A stack of six layers of electrons

Fermions with the Coulomb interaction fill parallel planes, each with density 1/(πr_s²) and a neutralizing background in that plane, with no tunnelling. In Hartree units, we bound the ground-state energy per particle, ε, for d = 1, 3 and 4.

Layer | Height z | Charge | r_s | Flavours | Principal masses
1 | 0 | −1 | 3 | 6 | 1, 2
2 | d | −1 | 4 | 2 | 2, 18
3 | 3d | −1 | 2 | 1 | 0.5, 4.5
4 | 5d | −1 | 2 | 2 | 1, 4
5 | 7d | −1 | 1.5 | 4 | 1, 2
6 | 8d | −1 | 2 | 2 | 5, 45

Bounds on ε are rounded outwards (lower ones down, upper ones up). Gaps and the trial's gain come from the printed numbers.

A layer with ν flavours has kinetic energy at least t = 1/(ν m r_s²), and its Fermi sea has the exchange energy −8/(3π√ν r_s), with m the masses' geometric mean and exchange reduced by the ellipse. From above, each layer is independently a sea, a polarized sea or a crystal (a polarized determinant of Gaussians on a triangular lattice). Let x be its share of the particles.

Layer | Share x | t | Exchange | Best state | Kinetic | Potential
1 | 16/197 | 0.0131 | −0.115 | polarized | 0.0786 | −0.2808
2 | 9/197 | 0.00521 | −0.139 | crystal | 0.0348 | −0.2485
3 | 36/197 | 0.1667 | −0.394 | sea | 0.1667 | −0.3945
4 | 36/197 | 0.0625 | −0.291 | polarized | 0.1250 | −0.4120
5 | 64/197 | 0.0786 | −0.281 | polarized | 0.3143 | −0.5617
6 | 36/197 | 0.00833 | −0.279 | crystal | 0.0556 | −0.4970
So Σxt = 0.0702 and ε ≤ −0.281.

From below (Onsager, Lieb–Narnhofer), smear each charge of layer i, and its background, over a ball of radius Rᵢ, and let zᵢⱼ be the layers' distances. By Newton's theorem that can only lower repulsion. The smeared energy is positive, once the self-energies 3x/(5R) are added. A sheet's potential is −2πn|z|, so unsmearing the backgrounds costs xᵢ⟨|zᵢⱼ + h − h′| − zᵢⱼ⟩/r_s,j² for each ordered pair of layers, h and h′ being heights in their balls. Within a layer that's 18xR/(35r_s²). For hollow shells 3/5 and 18/35 become 1/2 and 2/3.

d = 1 | 1 | 2 | 3 | 4 | 5 | 6
R | 2.52 | 2.26 | 1.88 | 1.8 | 1.38 | 1.51
R/r_s | 0.84 | 0.57 | 0.94 | 0.90 | 0.92 | 0.76
self-energy | 0.0193 | 0.0121 | 0.0583 | 0.0609 | 0.1412 | 0.0726
own background | 0.0117 | 0.0033 | 0.0442 | 0.0423 | 0.1025 | 0.0355
The overlap 5–6 (1.38 + 1.51 > 1) costs 0.0204, 1–2 (2.52 + 2.26 > 1) costs 0.0048, 3–4 (1.88 + 1.8 > 2) costs 0.0029, 4–5 (1.8 + 1.38 > 2) costs 0.0017 and 2–3 (2.26 + 1.88 > 2) costs 0.0014. The remaining overlaps 1–3, 2–4 and 4–6 together cost 0.0003. So ε ≥ 0.0702 − 0.3644 − 0.2395 − 0.0315, which certifies −0.566.

d = 3 | 1 | 2 | 3 | 4 | 5 | 6
R | 2.98 | 3.4 | 2.16 | 2.16 | 1.61 | 2.13
R/r_s | 0.99 | 0.85 | 1.1 | 1.1 | 1.1 | 1.1
self-energy | 0.0164 | 0.0081 | 0.0508 | 0.0508 | 0.1211 | 0.0515
own background | 0.0138 | 0.0050 | 0.0507 | 0.0507 | 0.1196 | 0.0500
The overlap 1–2 (2.98 + 3.4 > 3) costs 0.0011. The remaining overlap 5–6 costs less than 0.0001. So ε ≥ 0.0702 − 0.2987 − 0.2898 − 0.0012, which certifies −0.520.

d = 4 | 1 | 2 | 3 | 4 | 5 | 6
R | 3.1 | 3.78 | 2.16 | 2.16 | 1.62 | 2.16
R/r_s | 1.0 | 0.95 | 1.1 | 1.1 | 1.1 | 1.1
self-energy | 0.0157 | 0.0073 | 0.0508 | 0.0508 | 0.1203 | 0.0508
own background | 0.0144 | 0.0056 | 0.0507 | 0.0507 | 0.1203 | 0.0507
The overlap 1–2 (3.1 + 3.78 > 4) costs 0.0004. So ε ≥ 0.0702 − 0.2957 − 0.2924 − 0.0004, which certifies −0.519.

ε ≥ | d = 1 | d = 3 | d = 4
equal shells | −0.607 (R = 1.3) | −0.556 (R = 1.59) | −0.556 (R = 1.6)
unequal shells | −0.593 | −0.543 | −0.542
unequal balls | −0.566 | −0.520 | −0.519
best gap/0.351, the trial's gain over Σxt | 81% | 68% | 68%